How strongly can electrons and light ions of charge 2 bind?

Electrons of charge −1 and mass 1 neutralize ions of charge 2 and principal masses 2, 2 and 6, in three dimensions, with Coulomb forces, in Hartree units. Both are fermions, whose numbers of flavours (spins and valleys, electrons first) are (2, 2), (2, 8), (4, 8), (6, 4) or (8, 8). We bound e, the least energy per ion over all numbers of particles.

The ratios of lower to upper bounds come from the printed numbers, and are rounded up.

Freeze one species, and let the other, with ν flavours and density ρ, move among them. By the Lieb–Thirring inequality its kinetic energy is at least K∫ρ^(5/3), with K = 0.3(6π²/(1.456ν))^(2/3)/m, where the geometric mean mass m is 1 for electrons and 2.885 for ions. Each step is rounded to the safe side.

Baxter's inequality bounds the whole Coulomb energy by −pΣ1/Dᵢ, Dᵢ being a moving particle's distance to the nearest frozen one, and p = 5 for electrons or 8 for ions. Add and subtract μ for each moving particle. Minimizing over ρ, the well (p/r − μ)₊ around each frozen particle costs at most w/√μ, with w = (π²/2)(0.6/K)^(3/2)p³. So e ≥ −2μ − w/√μ for electrons, and −μ − 2w/√μ for ions.

Flavours | (2, 2) | (2, 8) | (4, 8) | (6, 4) | (8, 8)
electrons move: K | 2.235 | 2.235 | 1.408 | 1.074 | 0.8869
w | 85.81 | 85.81 | 171.6 | 257.6 | 343.3
best μ | 7.72 | 7.72 | 12.3 | 16.1 | 19.5
e ≥ | −46.4 | −46.4 | −73.6 | −96.4 | −117
ions move: K | 0.7747 | 0.3074 | 0.3074 | 0.4880 | 0.3074
w | 1723 | 6890 | 6890 | 3445 | 6890
best μ | 144 | 362 | 362 | 228 | 362
e ≥ | −432 | −1087 | −1087 | −685 | −1087

Thomas–Fermi theory keeps the screening. By Teller's theorem its molecules lie above their separate atoms. For an atom of charge z, any screened potential zχ(br)/r with χ(0) = 1 gives E ≥ −1.6π(0.6/K)^(3/2)z^(5/2)I/√b − z²bJ/2, with I = ∫χ^(5/2)dy/√y and J = ∫χ′²dy. The best b turns that into −cz^(7/3)/K.

χ(y) | I, a Beta function | J | c ≤
(1 − y), cut at 1 | B(1/2, 7/2) = 0.9817 | 1 | 2.609
(1 − y)⁷, cut at 1 | B(1/2, 37/2) = 0.4149 | 49/13 | 2.287
(1 + y)^(−3/2) | B(1/2, 13/4) = 1.022 | 9/16 | 2.212
(1 + y)^(−2) | B(1/2, 9/2) = 0.8590 | 4/5 | 2.216

By the Lieb–Oxford inequality, exchange and correlation gain at most 1.64∫ρ^(4/3). A share x of the kinetic energy caps that at 1.64²/(4xK) for each moving particle (all for unit charge; moving ions have z = 1/2, and 16 times the energy). So e ≥ −a/(1 − x) − s/x, which at best is −(√a + √s)², with the atoms' a = 11.15/K and s = 1.3448/K for electrons, and 14.05/K and 10.7584/K for ions. Finally, split H = (T₁ + θV) + (T₂ + (1 − θ)V) to use both kinetic energies. Bounds −A and −B go with the coupling's square, so e ≥ −θ²A − (1 − θ)²B, or −AB/(A + B) at best.

Flavours | (2, 2) | (2, 8) | (4, 8) | (6, 4) | (8, 8)
electrons move: a | 4.989 | 4.989 | 7.920 | 10.39 | 12.58
s | 0.6018 | 0.6018 | 0.9552 | 1.253 | 1.517
e ≥ | −9.06 | −9.06 | −14.4 | −18.9 | −22.9
ions move: a | 18.14 | 45.71 | 45.71 | 28.80 | 45.71
s | 13.89 | 35.00 | 35.00 | 22.05 | 35.00
e ≥ | −63.8 | −161 | −161 | −102 | −161
electrons' θ, by Teller | 0.88 | 0.95 | 0.92 | 0.84 | 0.88
e ≥, both, by Baxter | −41.9 | −44.6 | −69.0 | −84.6 | −106
e ≥, both, by Teller | −7.94 | −8.58 | −13.3 | −16.0 | −20.1

From above, distant atoms with two electrons in one spherical 1s orbital and the direction-averaged reduced mass 0.72 give e ≤ −2.050. Fermi seas at ion density n give tn^(2/3) − un^(1/3), or −u²/(4t) at best.

Flavours | (2, 2) | (2, 8) | (4, 8) | (6, 4) | (8, 8)
t, kinetic | 10.12 | 9.511 | 6.138 | 5.010 | 4.013
u, exchange | 4.739 | 3.674 | 3.290 | 3.574 | 2.985
e ≤, seas | −0.554 | −0.354 | −0.440 | −0.637 | −0.555
best lower/best upper | 3.88 | 4.19 | 6.49 | 7.81 | 9.81

So the matter is stable, and its binding is known to within a factor that runs from 3.88 to 9.81.